The scattering parameter of the finite-range potential (1 − r²)²/r^(3/2) in two dimensions, |m| = 1, bounded by its Born series

In the continuum in two dimensions, H = −∇² + g v(r) (ħ = 1, mass ½), with v(r) = (1 − r²)²/r^(3/2) for r < 1 and v = 0 beyond. At zero energy and |m| = 1 the radial function R approaches r − a/r. How tightly do N Born terms confine a at g = −2.2 and g = 50, and what changes with |m| = 2?

Bounds are rounded outwards (lower ones down, upper ones up), as is the limit on the eigenvalues x, but coefficients in formulas go to the nearest. Percentages, except shares of μ, come from the printed numbers.

Expand R/r = Σ(−g)ⁿfₙ from the free solution f₀ = 1. Later orders are bounded and solve −fₙ₊₁″ − 3fₙ₊₁′/r = v fₙ with fₙ₊₁′(1) = −2fₙ₊₁(1). Then a = m₀g − m₁g² + m₂g³ − …, with mₙ = fₙ₊₁(1).

v f₀ = 1/r^(3/2) − 2√r + r^(5/2)
f₁ = 32/45 − 4√r/5 + 8r^(5/2)/45 − 4r^(9/2)/117
m₀ = 32/585 ≈ 0.05470085
v f₁ = 32/(45r^(3/2)) − 4/(5r) − 64√r/45 + 16r/9 + 32r^(5/2)/45 − 232r³/195 + 16r⁵/65 − 4r⁷/117
f₂ = 11008/36855 − 128√r/225 + 4r/15 + 256r^(5/2)/2025 − 16r³/135 − 128r^(9/2)/5265 + 232r⁵/6825 − 16r⁷/4095 + 4r⁹/11583
m₁ = 21248/2027025 ≈ 0.01048236
m₂ ≈ 0.002465649, m₃ ≈ 0.0006181109, m₄ ≈ 0.0001587020, m₅ ≈ 0.00004114759, m₆ ≈ 0.00001071329

These are moments of a positive measure μ on the eigenvalues x of the Birman–Schwinger kernel K = √v (−∇²)⁻¹ √v, and a = ∫ g dμ/(1 + gx). Here Tr K = 32/45 ≈ 0.71111 and Tr K² = 5632/61425 ≈ 0.091689, which exceeds each x², so 0 < x < 1/3.3. For g > −3.3, Jensen's inequality for dμ shows that (32g/585)/(1 + 664g/3465) is below a for repulsion and above it for attraction. For x dμ it gives a ≤ 32g/585 − (21248g²/2027025)/(1 + 0.235219g). For (1 − 3.3x)dμ, whose mean is (m₁ − 3.3m₂)/(m₀ − 3.3m₁) ≈ 0.116650, it gives a ≥ 0.0326947g/(1 + 0.116650g) + 0.0220062g/(1 + 10g/33). With m₀m₂ − m₁² ≈ 0.000024993, m₀m₃ − m₁m₂ ≈ 7.9654×10⁻⁶ and m₁m₃ − m₂² ≈ 3.9983×10⁻⁷, the two-point Gauss rule sharpens the first formula to (32g/585 + 0.00695084g²)/(1 + 0.318701g + 0.0159977g²). Decimals are shown rounded, while these formulas, the Born sums and the bounds use unrounded ones. The tables use such rules for N moments, fixing nodes at the ends of the range as needed (Radau, Lobatto), and gaps are relative to a as found by direct integration.

At g = −2.2 the sector has no bound state, since 2.2 < 3.3:
N | Born sum | lower | upper | gap
1 | −0.1203 | −0.362 | −0.120 | 105%
2 | −0.1711 | −0.273 | −0.208 | 28%
3 | −0.1973 | −0.243 | −0.2254 | 7.6%
4 | −0.2118 | −0.2348 | −0.23040 | 1.9%
5 | −0.2200 | −0.23155 | −0.230867 | 0.30%
6 | −0.2247 | −0.231019 | −0.2309270 | 0.040%
7 | −0.2273 | −0.2309364 | −0.23093037 | 0.0026%
Direct integration (uncertified) gives −0.23093064, so the four-term sum misses by 8.3% and the Gauss rule by 0.23%.

At g = 50 the series diverges, its radius being below m₀/m₁ ≈ 5.218:
N | Born sum | lower | upper | gap
1 | 2.735 | 0.169 | 2.74 | 656%
2 | −23.47 | 0.258 | 1.113 | 218%
3 | 284.7 | 0.307 | 0.682 | 96%
4 | −3578 | 0.353 | 0.567 | 55%
5 | 46020 | 0.361 | 0.437 | 19%
6 | −596900 | 0.3832 | 0.427 | 11%
7 | 7773000 | 0.3846 | 0.3982 | 3.5%
Direct integration (uncertified) gives 0.3917, so the upper bound has 82% of the slack at N = 4. The hard sphere's a ≤ 1 beats the upper bound up to N = 2.

With |m| = 2, R approaches r² − a/r², R/r² = Σ(−g)ⁿfₙ, f₀ = 1 and −fₙ₊₁″ − 5fₙ₊₁′/r = v fₙ with fₙ₊₁′(1) = −4fₙ₊₁(1):
v f₀ = 1/r^(3/2) − 2√r + r^(5/2)
f₁ = 16/45 − 4√r/9 + 8r^(5/2)/65 − 4r^(9/2)/153
m₀ = 16/1989 ≈ 0.008044243
v f₁ = 16/(45r^(3/2)) − 4/(9r) − 32√r/45 + 592r/585 + 16r^(5/2)/45 − 792r³/1105 + 1744r⁵/9945 − 4r⁷/153
f₂ = 217216/3132675 − 64√r/405 + 4r/45 + 128r^(5/2)/2925 − 592r³/12285 − 64r^(9/2)/6885 + 88r⁵/5525 − 1744r⁷/765765 + 4r⁹/17901
m₁ = 2432/6891885 ≈ 0.0003528788
m₂ ≈ 0.00002215886, m₃ ≈ 1.596158×10⁻⁶
Now Tr K = 16/45 ≈ 0.35556 and Tr K² = 512/41769 ≈ 0.012258, so 0 < x < 1/9. For g > −9, 0.00679630g/(1 + 0.0315198g) + 0.00124795g/(1 + g/9) ≤ a ≤ 16g/1989 − (2432g²/6891885)/(1 + 0.0627946g). At g = −2.2 that is −0.019700 ≤ a ≤ −0.0196790, around the integrated −0.01968626, a gap of 0.11% instead of 7.6%. The Gauss rule (16g/1989 + 0.000398800g²)/(1 + 0.0934430g + 0.00134446g²) gives a ≤ −0.01968598. Numerically, the largest x is 1/12.10 instead of 1/3.828, and its share of μ 30% instead of 61%.